Rydberg blockade on a 14-site patch of the honeycomb lattice, at detuning Δ = 2

14 atoms sit on a triangular grid of spacing 1 (dots are empty):
   .   1   2   .   3
 4   5   .   6   7
   .   8   9   .  10
 .   .   .  11  12
   .  13  14   .   .
A radius of 1.3 blockades 15 pairs: 1–2, 1–5, 2–6, 3–7, 4–5, 5–8, 6–7, 6–9, 7–10, 8–9, 9–11, 10–12, 11–12, 11–14, 13–14. No such pair may be doubly excited. In units of half the Rabi frequency, H = −Σ σˣᵢ − Δk on the allowed configurations, where k counts excited atoms and Δ = 2. Bound the lowest energy E₀.

Bounds, including those on Hψ/ψ, ⟨k⟩ and the cliques' levels, are rounded outwards (lower ones down, upper ones up). Widths come from the printed bounds.

Keeping the blockade only inside the cliques {1,2}, {3,7}, {4,5}, {6}, {8,9}, {10,12}, {11}, {13,14} enlarges the space, which can only lower the energy. Each clique is then a superatom whose drive grows as √size, with lowest level −(2 + √(4 + 4×2))/2 > −2.733 and −(2 + √(4 + 4×1))/2 > −2.415, so E₀ ≥ −6×2.733 − 2×2.415 = −21.228.

Off-diagonal elements are ≤ 0, so E₀ ≥ min Hψ/ψ for any ψ > 0 (Barta). The N(k) configurations with k excitations leave at most F(k) atoms free to be excited. Take ψ = 1.52ᵏ. Then Hψ/ψ (last column) is lowest for an excited set that leaves the most free:
k | N | such a set | its free atoms | F | −k/1.52 − 2k − 1.52F ≥
0 | 1 | {} | {1…14} | 14 | −21.28
1 | 14 | {3} | {1,2,4,5,6,8…14} | 12 | −20.9
2 | 76 | {1,4} | {3,6…14} | 10 | −20.52
3 | 205 | {1,3,4} | {6,8…14} | 8 | −20.14
4 | 293 | {1,3,4,6} | {8,10…14} | 6 | −19.76
5 | 220 | {1,3,4,6,8} | {10…14} | 5 | −20.89
6 | 80 | {1,3,4,6,8,10} | {11,13,14} | 3 | −20.51
7 | 12 | {1,3,4,6,8,10,11} | {13} | 1 | −20.13
8 | 1 | {1,3,4,6,8,10,11,13} | {} | 0 | −21.27
So this ψ gives E₀ ≥ −21.28. From above, ψ = 3.6ᵏ weights the rows by N×12.96ᵏ, mostly k = 5 (4.0%), k = 6 (18.9%), k = 7 (36.8%) and k = 8 (39.8%). The unrounded weights give ⟨k⟩ ≥ 7.114, so E₀ ≤ −(2 + 2/3.6)⟨k⟩ ≤ −18.18.

Now let ψ be any function of k. Barta gives E₀ ≥ −20.49 if every ratio r(k) = ψ(k+1)/ψ(k) has F(k)r(k) ≤ 20.49 − 2k − k/r(k−1). Rounding each down:
  r(0) = 20.49/14 → 1.463
  r(1) = (20.49 − 2 − 1/1.463)/12 → 1.483
  r(2) = (20.49 − 4 − 2/1.483)/10 → 1.514
  r(3) = (20.49 − 6 − 3/1.514)/8 → 1.563
  r(4) = (20.49 − 8 − 4/1.563)/6 → 1.655
  r(5) = (20.49 − 10 − 5/1.655)/5 → 1.493
  r(6) = (20.49 − 12 − 6/1.493)/3 → 1.49
  r(7) = (20.49 − 14 − 7/1.49)/1 → 1.792
and finally 20.49 − 16 − 8/1.792 ≈ 0.026 ≥ 0. This is a tridiagonal eigenproblem with squared off-diagonals (k+1)F(k) = 14, 24, 30, 32, 30, 30, 21, 8. Rayleigh's upper bound replaces F(k) by its mean (k+1)N(k+1)/N(k), giving 14, 2²×76/14 ≈ 21.7, 3²×205/76 ≈ 24.3, 4²×293/205 ≈ 22.9, 5²×220/293 ≈ 18.8, 6²×80/220 ≈ 13.1, 7²×12/80 ≈ 7.35, 8²×1/12 ≈ 5.33.

Or each excited atom brings its own factor:
atoms | neighbours | factor | true occupation ≈
3 | 3: {7} | 1.96 | 0.85
4 | 4: {5} | 1.96 | 0.85
13 | 13: {14} | 1.96 | 0.84
1 | 1: {2,5} | 1.96 | 0.85
2 | 2: {1,6} | 0.74 | 0.003
8 | 8: {5,9} | 1.96 | 0.85
10 | 10: {7,12} | 1.96 | 0.84
12 | 12: {10,11} | 0.74 | 0.004
14 | 14: {11,13} | 0.74 | 0.004
5 | 5: {1,4,8} | 0.74 | 0.0001
6 | 6: {2,7,9} | 1.96 | 0.84
7 | 7: {3,6,10} | 0.74 | 0.0002
9 | 9: {6,8,11} | 0.74 | 0.0002
11 | 11: {9,12,14} | 1.96 | 0.84
Of the 902 configurations, none is worse than the first of these three:
  none excited, all free: −8×1.96 − 6×0.74 ≥ −20.120
  {2,5,7,9,12,14} excited, none free: −12 − 6/0.74 ≥ −20.109
  {1,3,4,6,8,10,11,13} excited, none free: −16 − 8/1.96 ≥ −20.082
So E₀ ≥ −20.120, against −21.28 with one factor.

Barta's and Rayleigh's bounds, each optimized separately, with parameters counted after symmetry and widths relative to the 3.3413 that driving provably gains below −16:
  ψ(k), from the two tridiagonal eigenvalues (8 parameters): [−20.4857, −18.2285], 68%
  a factor per excited atom (14 parameters): [−20.0915, −19.3398], 22%
  × a function of k (21 parameters): [−19.6837, −19.3400], 10%
  × a factor per free atom (32 parameters, 0.3 s): [−19.3576, −19.3413], 0.49%
  × pair factors at distance 2 in the blockade graph (47 parameters, 0.4 s): [−19.3514, −19.3413], 0.30%
  eigenvector (all 902 configurations): [−19.3414, −19.3413]

Eigenvectors also give E₀ ≥ −17.6719 at Δ = 1.75 and −21.0604 at 2.25. By concavity in Δ, the ground state's ⟨k⟩ lies between 4(19.3413 − 17.6719) = 6.6776 and 4(21.0604 − 19.3413) = 6.8764.